Weighted clusters for the transverse-field Ising ferromagnet on a bond-depleted square lattice, J = (−1, −1, −1, −1), h = 2

Spins 1/2 with Pauli matrices X, Y, Z sit on an infinite square lattice with 1/8 of its bonds removed. Its 2D cell has eight sites (A1 to A4, B1 to B4), and A2(−1,0) is A2 shifted by (−1,0) cells. Each cell's 14 bonds form four symmetry classes:
class 1, J₁ = −1: A1–B1, A2–B3, A3–B2, A4–B4 (making dimers)
class 2, J₂ = −1: A1–A2, A1–A2(−1,0), A3–A4, A3–A4(−1,0) (making chains)
class 3, J₃ = −1: A1–B1(−1,0), A2–B3(−1,0), A3–B2(1,0), A4–B4(1,0) (making dimers)
class 4, J₄ = −1: B1–B2, B3–B4(0,1) (making dimers)
H = Σ J ZᵢZⱼ − h Σ Xᵢ counts each bond once, with h = 2. Bound the ground-state energy per site, e.

Bounds are rounded outwards (lower ones down, upper ones up). Unless stated otherwise, gaps and percentages come from the printed numbers.

Let z₁, z₂, z₃, z₄ be the means of ⟨ZZ⟩ over each class and x(A), x(B) those of ⟨X⟩ over each letter's sites. Then e = −0.5 z₁ − 0.5 z₂ − 0.5 z₃ − 0.25 z₄ − x(A) − x(B). A site's X term anticommutes with its half of its bonds, of norm 2 at an A site and 1.5 at a B site. Their squares add, so e ≥ −(1/2)√(2² + 2²) − (1/2)√(2² + 1.5²) ≥ −2.6643.

Any state bounds e from above. These repeat a unit along the given cell vectors, perhaps with commuting or disjoint gates on top, so that interval arithmetic can evaluate them on the infinite lattice.
optimized unit | repeated by | e ≤
eight unentangled spins | (1,0) (0,1) | −2.3289
eight spins with 14 commuting gates exp(−iθSᶻSᶻ), one a bond, in local axes | (1,0) (0,1) | −2.3474
one 16-site cluster | (2,0) (0,1) | −2.3424
one 16-site cluster joined by three 4-site gates | (2,0) (0,1) | −2.3482

For Anderson's cluster bound, spread one cell's total couplings, −4 for z₁, −4 for z₂, −4 for z₃, −2 for z₄, −8 for x(A) and −8 for x(B), over the matching terms in a cluster, to make an operator W. Averaged over its symmetry copies, ⟨W⟩ = 8e in the ground state, so e ≥ λ/8 for its lowest eigenvalue λ. The weights can be tuned, and other terms added with weights that cancel over equivalent places, since neither changes that average. These are four of 34 clusters tried with tuned weights, each the best trade-off of bound and simplicity in its size range, except III, picked as a weaker contrast:
I, A1 with its four neighbours and two further sites: A1, A2(−1,0), A2, B1(−1,0), B1, A1(−1,0), B2(−1,0)
II, A1 with its four neighbours and four further sites: A1, A2(−1,0), A2, B1(−1,0), B1, A1(−1,0), A1(1,0), B2(−1,0), B2
III, a class-2 bond with its six neighbours and one further site: A1, A2, A1(1,0), B1, A2(−1,0), B3(−1,0), B1(−1,0), B3, B2(−1,0)
IV, a class-1 bond with its five neighbours and four further sites: A1, B1, A1(1,0), A2, B1(−1,0), A2(−1,0), B2, A1(−1,0), B3(−1,0), B2(−1,0), A2(1,0)

The table has certified lower bounds on e, with the number of free weights in brackets. The gap is from a row's best bound to the best trial state's energy, relative to that energy's magnitude, 2.3482.
cluster | sites | bonds by class | equal weights | tuned weights | added pair terms | added three-site terms | gap | seconds
I | 7 | 2+3+1+1 | −2.5221 | −2.3847 (8) | −2.3782 (20) | −2.3777 (34) | 1.3% | 0.9
II | 9 | 2+4+2+2 | −2.4904 | −2.3717 (13) | −2.3664 (49) | not run | 0.78% | 2
III | 9 | 3+3+3+1 | −2.4268 | −2.3831 (13) | −2.3761 (52) | not run | 1.2% | 2
IV | 11 | 3+5+3+2 | −2.4560 | −2.3651 (18) | −2.3595 (90) | not run | 0.48% | 27
On IV, tuned weights close 84% of the gap from −2.4560 and added pair terms 5.2%.

Number the sites of I from 1 to 7. Each row's terms share its weight evenly.
for | terms | equal weight | mean in a ground state of that W | tuned weight
z₁ | 1–5 | −2 | 0.516 | −1.9
z₁ | 4–6 | −2 | 0.666 | −2.1
z₂ | 1–2 | −4/3 | 0.625 | −1.9
z₂ | 1–3 | −4/3 | 0.459 | −1.7
z₂ | 2–6 | −4/3 | 0.573 | −0.4
z₃ | 1–4 | −4 | 0.807 | −4
z₄ | 4–7 | −2 | 0.494 | −2
x(A) | 1 | −2 | 0.454 | −5.2
x(A) | 2 | −2 | 0.734 | −1.1
x(A) | 3 | −2 | 0.881 | −0.7
x(A) | 6 | −2 | 0.680 | −1
x(B) | 4 | −8/3 | 0.501 | −5.9
x(B) | 5 | −8/3 | 0.849 | −1.1
x(B) | 7 | −8/3 | 0.858 | −1
Equal weights let x(A) be 0.454 on site 1 but 0.881 on the equivalent site 3. Tuning gives these two terms the weights −5.2 and −0.70, and both means become 0.649 in a mixture of the tuned W's lowest states. With these rounded weights, interval Cholesky factorization proves W ≥ −19.0775, so e ≥ −2.3847.

That optimum still tells apart operators that the lattice makes equivalent. Added terms equalize the sets (a), (b) and (c) in turn, each the best of up to four tried, using four of the twelve further free weights.
set | added terms | mean just before its turn | weight
(a) | Z₂Z₄ | 0.521 | −0.9
(a) | Z₃Z₅ | 0.573 | 0.9
(b) | Z₁Z₆ | 0.583 | −0.6
(b) | Z₂Z₃ | 0.623 | 0.6
(c) | Y₁Y₂ | −0.123 | 0.7
(c) | Y₁Y₃ | −0.141 | −0.8
(c) | Y₂Y₆ | −0.120 | 0.1
The 14 earlier weights are now −1.9, −2.1, −0.3, −3.6, −0.1, −4, −2, −5.9, −0.1, −0.7, −1.3, −6.5, −0.4, −1.1. With this rounding, W ≥ −19.0407, so e ≥ −2.3801, a gain of 0.0046. With unrounded weights, the three steps bring 48%, 35% and 16% of the gain (99% in all, owing to rounding). The table's −2.3782 comes from a separate certificate, with all 20 free weights tuned to seven decimals.

The best lower bound is the table's entry for IV with added pair terms, whose certificate isn't printed. So −2.3595 ≤ e ≤ −2.3482, which is 0.0193 to 0.0306 below the unentangled state's −2.3289. Quantum Monte Carlo on 1056 sites at temperature 1/10 gives an uncertified −2.3498 ± 0.0005.
uncertified mean | optimum of cluster IV | best trial state | difference × coefficient in e
z₁ | 0.5950 | 0.6313 | −0.0182
z₂ | 0.6422 | 0.6856 | −0.0217
z₃ | 0.5948 | 0.6276 | −0.0164
z₄ | 0.5563 | 0.5876 | −0.0078
x(A) | 0.6094 | 0.5660 | 0.0434
x(B) | 0.6949 | 0.6632 | 0.0317
The last column adds up to 0.0110, which differs from cluster IV's gap of 0.0113 owing to rounding.

Retuning cluster IV, without added terms, at other values of h gives these bounds, beside some of its uncertified means:
h | e ≥ | x(A) | x(B)
0.5 | −1.7866 | 0.13 | 0.17
1 | −1.8973 | 0.26 | 0.34
1.5 | −2.0860 | 0.41 | 0.51
2.5 | −2.7438 | 0.81 | 0.86
3 | −3.1835 | 0.90 | 0.92
4 | −4.1255 | 0.96 | 0.97
Used as a trial state at another h, the original ground state has energy e + (−0.5 x(A) − 0.5 x(B))(h − 2), which can't be below that row's bound. Since e ≤ −2.3482, h = 2.5 gives 0.5 x(A) + 0.5 x(B) ≤ (−2.7438 + 2.3482)/(−0.5) ≤ 0.792 and h = 1.5 gives 0.5 x(A) + 0.5 x(B) ≥ (−2.0860 + 2.3482)/0.5 ≥ 0.524.